Weighted Anderson clusters for the spin-1 Heisenberg tetramerized chain

Each cell n ∈ ℤ has spins aₙ, bₙ, cₙ and dₙ of length 1 (ħ = 1), and

H = Σₙ [aₙ·bₙ + bₙ·cₙ + cₙ·dₙ − dₙ·aₙ₊₁].

Bound the ground-state energy per cell, e, by sharing each coupling among its copies in a finite cluster, equally and then optimally.

Gaps and percentage ranges come from the printed, rounded bounds, and the ranges are rounded outwards (lower ends down, upper ends up).

If the translates of K add up to H, then e is at least K's lowest level. All bounds are verified and rounded outwards. On the consecutive sites a₁, b₁, c₁, d₁, a₂, b₂ (written a₁…b₂), equal shares give

K = (1/2) (a₁·b₁ + a₂·b₂) + b₁·c₁ + c₁·d₁ − d₁·a₂.

The lowest sectors of K begin at −5.412 for total spin 0 (15 multiplets), −5.196 for 1 (36), −4.734 for 2 (40) and −4.012 for 3 (29). So e ≥ −5.412.

The lowest multiplet has ⟨a₁·b₁⟩ = −1.58 and ⟨a₂·b₂⟩ = −1.75. To first order, moving part of a positive coupling to a copy with a higher mean raises the level. Optimizing and rounding gives

K = a₁·b₁ + b₁·c₁ + c₁·d₁ − d₁·a₂.

The lowest sectors of K begin at −5.371 for total spin 0, −5.371 for 1, −5.371 for 2 and −4.907 for 3. So e ≥ −5.371. These shares leave b₂ out altogether.

Matrix-product states of bond dimension χ give e ≤ −5.011 (χ = 2), −5.154 (χ = 4), −5.186 (χ = 8), −5.201 (χ = 16) and −5.202 (χ = 32 to 48). For 8 of the 16 clusters tried, picked by their results, the table has the lower bound with equal shares, that level's total spin, and the bound with optimized shares. A gap is the distance to −5.202 as a fraction of |e| ≈ 5.202.

cluster | spins | states | equal shares | total spin | gap | optimized | gap | time
a₁…a₂ | 5 | 243 | −5.371 | 1 | 3.2% | −5.371 | 3.2% | 0.01 s
b₁…b₂ | 5 | 243 | −5.547 | 1 | 6.6% | −5.547 | 6.6% | 0.01 s
c₁…c₂ | 5 | 243 | −5.547 | 1 | 6.6% | −5.547 | 6.6% | 0.01 s
d₁…d₂ | 5 | 243 | −5.371 | 1 | 3.2% | −5.371 | 3.2% | 0.01 s
b₁…c₂ | 6 | 729 | −5.295 | 2 | 1.8% | −5.295 | 1.8% | 0.02 s
a₁…c₂ | 7 | 2187 | −5.366 | 1 | 3.2% | −5.272 | 1.3% | 0.06 s
a₁…d₂ | 8 | 6561 | −5.355 | 0 | 2.9% | −5.271 | 1.3% | 0.2 s
a₁…a₃ | 9 | 19683 | −5.292 | 1 | 1.7% | −5.245 | 0.83% | 0.9 s

So −5.245 ≤ e ≤ −5.202. The lower bound comes from the row a₁…a₃, whose shares are listed below. Optimized, a₁…c₂ already beats the −5.292 of nine spins with equal shares. The cluster b₁…b₂, which cuts a₁·b₁ on the left and b₂·c₂ on the right, leaves an optimized gap of 0.345, which is 2.0 times the 0.169 of a₁…a₂, which cuts d₀·a₁ on the left and a₂·b₂ on the right.

On a₁…a₃, the rounded shares below, listed from left to right, prove e ≥ −5.245. At the optimum, some state of the lowest level gives all copies of a term one mean. The means are uncertified.

term | copies' means at equal shares | new shares | common mean at the optimum | trial state
aₙ·bₙ | −1.70, −1.55 | 0.12, 0.88 | −1.570 | −1.562
bₙ·cₙ | −1.21, −1.28 | 0.35, 0.65 | −1.274 | −1.259
cₙ·dₙ | −1.59, −1.52 | 0.59, 0.41 | −1.558 | −1.562
dₙ·aₙ₊₁ | 0.82, 0.93 | −0.82, −0.18 | 0.842 | 0.819

The classical energy is −4, so fluctuations deepen it by 30.0 to 31.2%. Linear spin-wave theory gives −5.0730, above [−5.245, −5.202].

With coupling J on dₙ·aₙ₊₁, the cluster a₁…b₂ has these rounded best shares. The upper bounds use χ ≤ 16.

J | equal-share bound | shares of aₙ·bₙ | e ≥ | e ≤
−0.25 | −4.861 | 1, 0 | −4.744 | −4.699
−0.5 | −5.013 | 1, 0 | −4.930 | −4.830
−1.5 | −5.859 | 0.75, 0.25 | −5.840 | −5.630
−2 | −6.326 | 0.75, 0.25 | −6.314 | −6.083